A band-filling lower bound for the Kondo lattice model on the square lattice of coupled ladders at n = 3/4

Spin-½ electrons move on an infinite two-dimensional lattice with sites A and B in each cell. Each site i also has a localized spin ½, labelled i′. Each cell's bonds, with the far end's cell offset in brackets, are of three types:
  α (in ladders): A–B, with t = 1
  β (in ladders): A–A(0,1), B–B(0,1), with t = 1
  γ (between ladders): B–A(1,0), with t = 0.3
Each site has four bonds.

  H = −Σ_bonds t T_ij + Σ_sites J_K S_i·S_i′,

with T_ij = Σ_σ (c†_iσ c_jσ + h.c.), n_i = n_i↑ + n_i↓ and S_i the spin at i. Here J_K = 2. There are n = 3/4 electrons per site, or 3/2 per cell, and e is the ground-state energy per site. How well does Pauli's principle for composite fermions bound e?

Bounds are rounded outwards (lower ones down, upper ones up). Gaps and percentages come from the printed numbers.

All sites are equivalent, so a ground state averaged over lattice symmetries and spin rotations has ⟨n_iσ⟩ = 3/8. Let F_i = (S_i′·σ)c_i, with σ the Pauli matrices, and y = S_i·S_i′. Summed over spin, c†F = 2y and F†F = (3/4)n_i − 2y. The mean anticommutators are 1 for c and 3/4 − 2⟨y⟩ for F, with no cross term, and ⟨y⟩ ≥ −9/16 makes the latter at most 15/8. For any μ and λ, H − (μ − 3λ/4)N is a quadratic form in (c, F), and each level ε of the hopping matrix gives it the block [[ε − μ, 0.5 + λ/2], [0.5 + λ/2, λ]]. Since 0 ≤ A†A ≤ {A, A†} for any sum A of these operators, the matching block of occupations lies between 0 and diag(1, 15/8). Its least energy f is the sum of the negative eigenvalues of that diagonal matrix times the form's block. They solve E² − τE + D = 0, with τ the product's trace and D its determinant. With both spins,
  e ≥ 0.75μ − 0.5625λ + 2 avg f(ε),
where avg is the mean over the levels.

At wave vector k the levels solve ε² + (4 cos k₂)ε + 0.91 − 0.6 cos k₁ + 2 cos 2k₂ = 0. Let w sum the products of t over the walks of j steps from A to each site. By j:
    1: 1 on A(0,−1), B, A(0,1); 0.3 on B(−1,0). Σw² = 3.09.
    2: 3.09 on A; 2 on B(0,−1), B(0,1); 1 on A(0,−2), A(0,2); 0.6 on B(−1,−1), B(−1,1); 0.3 on A(−1,0), A(1,0). Σw² = 20.4481.
    3: 7.18 on B; 6.27 on A(0,−1), A(0,1); 3 on B(0,−2), B(0,2); 2.427 on B(−1,0); 1 on A(0,−3), A(0,3); 0.9 on B(−1,−2), A(−1,−1), A(−1,1), B(−1,2), A(1,−1), A(1,1); 0.3 on B(1,0); 0.09 on B(−2,0). Σw² ≈ 161.03.
    4: 20.4481 on A; 16.72 on B(0,−1), B(0,1); 10.54 on A(0,−2), A(0,2); 6.108 on B(−1,−1), B(−1,1); 4.254 on A(−1,0), A(1,0); 4 on B(0,−3), B(0,3); 1.8 on 4 sites; 1.2 on 4 sites; 1 on A(0,−4), A(0,4); 0.36 on B(−2,−1), B(−2,1); 0.09 on A(−2,0), A(2,0). Σw² ≈ 1363.2.
The moment M_j = avg ε^j is (−1)^j w at the start, and M_2j = Σw². So M_2 = 3.09, M_4 = 20.4481, M_6 ≈ 161.03 and M_8 ≈ 1363.2, and odd ones vanish. Numbers marked ≈ are rounded from exact fractions, which the later steps use.

A site's |t| add up to 3.3, so x = ε/3.3 lies in [−1, 1], and any polynomial p(x) ≤ f there gives a bound. It suffices that p ≤ 0, p ≤ τ and p² − τp + D ≥ 0, which exact root isolation confirms. The mean of x^j is M_j/3.3^j, shown rounded where it is long.
  μ = −0.8, λ = 0.1: τ = ε + 0.9875, D = 0.1875ε − 267/640, p = −1.137x² + 1.228x − 0.381, and −21/32 + 2(−0.381 − 1.137 × 103/363) gives e ≥ −2.0635.
  μ = −0.9, λ = 0.2: τ = ε + 1.275, D = 0.375ε − 0.3375, p = 0.515x⁴ + 0.173x³ − 1.603x² + 1.139x − 0.226, and −0.7875 + 2(−0.226 − 1.603 × 103/363 + 0.515 × 0.17242) gives e ≥ −1.9716.
  μ = −1, λ = 0.2: τ = ε + 1.375, D = 0.375ε − 0.3, p = −0.284x⁶ − 0.12x⁵ + 0.838x⁴ + 0.364x³ − 1.63x² + 1.022x − 0.194, and −0.8625 + 2(−0.194 − 1.63 × 103/363 + 0.838 × 0.17242 − 0.284 × 0.12468) gives e ≥ −1.9574.
For the last, with each entry rounded from its exact value:
ε | τ | D | roots | f | p
−3.3 | −1.925 | −1.538 | −2.532, 0.607 | −2.532 | −2.536
−2.475 | −1.100 | −1.228 | −1.787, 0.687 | −1.787 | −1.788
−1.65 | −0.275 | −0.919 | −1.106, 0.831 | −1.106 | −1.106
−0.825 | 0.550 | −0.609 | −0.553, 1.103 | −0.553 | −0.554
0 | 1.375 | −0.300 | −0.192, 1.567 | −0.192 | −0.194
0.825 | 2.200 | 0.009 | 0.004, 2.196 | 0 | −0.032
1.65 | 3.025 | 0.319 | 0.109, 2.916 | 0 | −0.001
2.475 | 3.850 | 0.628 | 0.171, 3.679 | 0 | −0.005
3.3 | 4.675 | 0.938 | 0.210, 4.465 | 0 | −0.004

Upper bounds come from trial states. Uncorrelated sites, filled at random so as to minimize just the on-site terms, have energy −1.125. A Fermi sea among frozen local spins (hardly any net spin) gives e ≤ −1.4565. Separate strips holding 3/4 of the bonds, in matrix-product states of bond dimension 120, give e ≤ −1.7723. A gap is the distance from a lower bound to −1.7723, relative to the energy −1.125 + 1.7723 = 0.6473 gained over the uncorrelated sites.

Higher degrees use longer walks:
highest degree allowed | μ | λ | lower bound | gap | seconds
2 | −0.8 | 0.1 | −2.0635 | 45% | 0.1
4 | −0.9 | 0.2 | −1.9716 | 31% | 0.1
6 | −1 | 0.2 | −1.9574 | 29% | 0.1
8 | −0.97 | 0.15 | −1.9477 | 27% | 0.2
12 | −0.96 | 0.14 | −1.9440 | 27% | 0.3
16 | −0.97 | 0.15 | −1.9431 | 26% | 0.5
24 | −0.98 | 0.15 | −1.9423 | 26% | 0.7

Bounding the two parts of H separately gives −1.3823 for the free band (at degree 24) and −1.125 for the on-site term, or −2.5073 together, a gap of 114%. The table's last row closes 77% of that. With λ = 0, which leaves out the identity for F†F, degree 24 gives −2.0206 in place of −1.9423.

Anderson's bound instead spreads one cell of H − μN over equivalent terms of an operator h on the sites A00 B00 B01 A10, numbered from 1, and takes its lowest level over all particle numbers. Sites are named by position, so B10 is site B of cell (1,0). The best weights, at μ = −1.45, round to
  h = −T_12 − 2 T_23 − 0.3 T_24 + 0.14 S_1·S_1′ + 2.8 S_2·S_2′ + 1.05 S_3·S_3′ + 0.01 S_4·S_4′ + 0.03 n_1 + 1.89 n_2 + 0.98 n_3.
With 0, 1, 2, … electrons the lowest levels are about 0.00, −2.09, −2.466, −2.475, −2.472, −2.436, −2.00, 0.63, 5.80. The proved minimum gives e ≥ [−2.4752 − 1.45 × 1.5]/2 = −2.3251. A separate certificate, not shown, has less rounded coefficients, and its own minimum over all particle numbers gives −2.3234.
Below, J_K varies, and new upper bounds are from mean-field states or uncorrelated sites.
J_K | separate parts | degree 24 | cluster | upper bound
0.5 | −1.6635 | −1.4386 | −2.1409 | −1.3771
1 | −1.9448 | −1.5696 | −2.1725 | −1.3938
2 | −2.5073 | −1.9423 | −2.3234 | −1.7723
4 | −3.6323 | −2.8915 | −3.0931 | −2.2500
8 | −5.8823 | −5.0297 | −5.1636 | −4.5000
The cluster never beats the degree-24 bound here.

Result: −1.9423 ≤ e ≤ −1.7723, a gap of 26%. The lower bound comes from band filling at degree 24, by a separate certificate that is not shown. The best mean-field energy found, −1.4565, is too high by 0.3158 to 0.4858.